The mean square radius and mean inverse radius of a valence electron in Hellmann's pseudopotential, for l = 0

One particle moves in the 3D continuum with H = −½∇² + V, where V = −1/r + exp(−4r)/r. Its lowest state with angular momentum l = 0 is ψ, with energy E₀. Enclose the mean square radius ⟨r²⟩ and the mean inverse radius ⟨1/r⟩, using trial functions that are exp(−κr) times a polynomial of n terms. Bounds are rounded outwards. Widths are taken from the printed bounds; other table entries, intermediate steps and diagnostics use unrounded values.

The bound τ is rounded up, except where it multiplies another number. The table's energies E are rounded up too.

The core term is positive, so V ≥ −1/r, and the second l = 0 level is at least that Coulomb problem's, β = −1/8.

Take the radial trial function φ = g = exp(−3r/5). Averages over the density g²r² are [rᵏ exp(−μr)] = (108/125)(k + 2)!/(6/5 + μ)^(k + 3). Hφ = hg, with h = −2/(5r) − 9/50 + exp(−4r)/r. So E = [h] = −6/25 − 9/50 + 27/845 = −3279/8450 ≈ −0.38805, and [h²] = 72/625 + 54/625 + 81/2500 − 216/1625 − 243/21125 + 54/575 = 356607/1943500 ≈ 0.183487, which before rounding leaves the variance σ² ≈ 0.032906. By Temple and Eckart, φ's angle to ψ has tan θ ≤ τ = σ/(β − E) = 0.18140/0.26305 ≈ 0.690.

A small angle alone does not bound an unbounded A. But expanding ⟨ψ|A|φ⟩ about either state shows that their means differ by at most τ(Δ + Δ_ψ), where Δ and Δ_ψ are the standard deviations of A in φ and ψ. For A = r², φ has ⟨A⟩ = 25/3 ≈ 8.333 and ⟨A²⟩ = 3125/18, so Δ = 10.21. The gap limits ψ's spread: Aψ's excited part has the energy ½⟨A′²⟩, so Δ_ψ² ≤ ⟨A′²⟩/(2(β − E)) = 7.603⟨r²⟩. The unknown X = ⟨r²⟩ then obeys X ≤ 15.37 + 1.902√X, so X ≤ 24.86. From below, A ≥ 0 is enough (Weinhold): ⟨A⟩ ≥ ⟨ψ|A|φ⟩²/8.333 ≥ (8.333 − 0.6896×10.21)²/(8.333(1 + τ²)) ≈ 0.1363.

For A = 1/r, φ has ⟨A⟩ = 3/5 = 0.6 and ⟨A²⟩ = 18/25, so Δ = 0.6000. For l = 0, the kinetic energy T obeys T/2 − 1/r ≥ −1, so T ≤ 2(H + 1), and Hardy's 1/r² ≤ 8T gives Δ_ψ² ≤ 9.791 − ⟨A⟩² ≤ 3.129², with the lower bound found next. So ⟨A⟩ ≤ 0.6000 + 0.6896×(0.6000 + 3.129) ≈ 3.172. From below, A ≥ 0 is enough (Weinhold): ⟨A⟩ ≥ ⟨ψ|A|φ⟩²/0.6000 ≥ (0.6000 − 0.6896×0.6000)²/(0.6000(1 + τ²)) ≈ 0.03917.

Each row takes the round κ with the least τ, in a range set by a numerical estimate of ⟨r⟩, with round coefficients up to n = 2 and Ritz vectors beyond, all evaluated in exact rationals. The times leave out the search:
n | κ | ms | E | σ | τ | ⟨r²⟩ in φ | in ψ | ⟨1/r⟩ in φ | in ψ
1 | 3/5 | 0.4 | −0.388047 | 0.181 | 0.690 | 8.333 | [0.1, 24.9] | 0.6000 | [0.03, 3.18]
2 | 6/5 | 1 | −0.417503 | 0.0747 | 0.256 | 3.871 | [1.91, 6.66] | 0.7970 | [0.45, 1.75]
3 | no smaller τ found | – | – | – | – | – | – | – | –
4 | 7/5 | 8 | −0.419102 | 0.0163 | 0.0556 | 4.087 | [3.57, 4.66] | 0.8073 | [0.72, 1.02]
6 | 3/2 | 6 | −0.419139 | 0.00140 | 0.00477 | 4.122 | [4.076, 4.171] | 0.8066 | [0.799, 0.825]
8 | 7/5 | 10 | −0.419140 | 0.000879 | 0.00299 | 4.124 | [4.095, 4.155] | 0.8066 | [0.802, 0.818]
12 | 7/4 | 19 | −0.419140 | 0.000562 | 0.00191 | 4.124 | [4.105, 4.144] | 0.8066 | [0.8038, 0.8137]

The last intervals are 0.95% and 1.2% of their middles wide. Finite differences (uncertified) give ⟨r²⟩ = 4.124 and ⟨1/r⟩ = 0.8066, and the rest of the spectrum from −0.115, so β keeps 97% of the gap. The worked φ's true tan θ is 0.31, against 0.69. For ⟨r²⟩, the true Δ_ψ is 4.80, against the last row's bound of 5.31.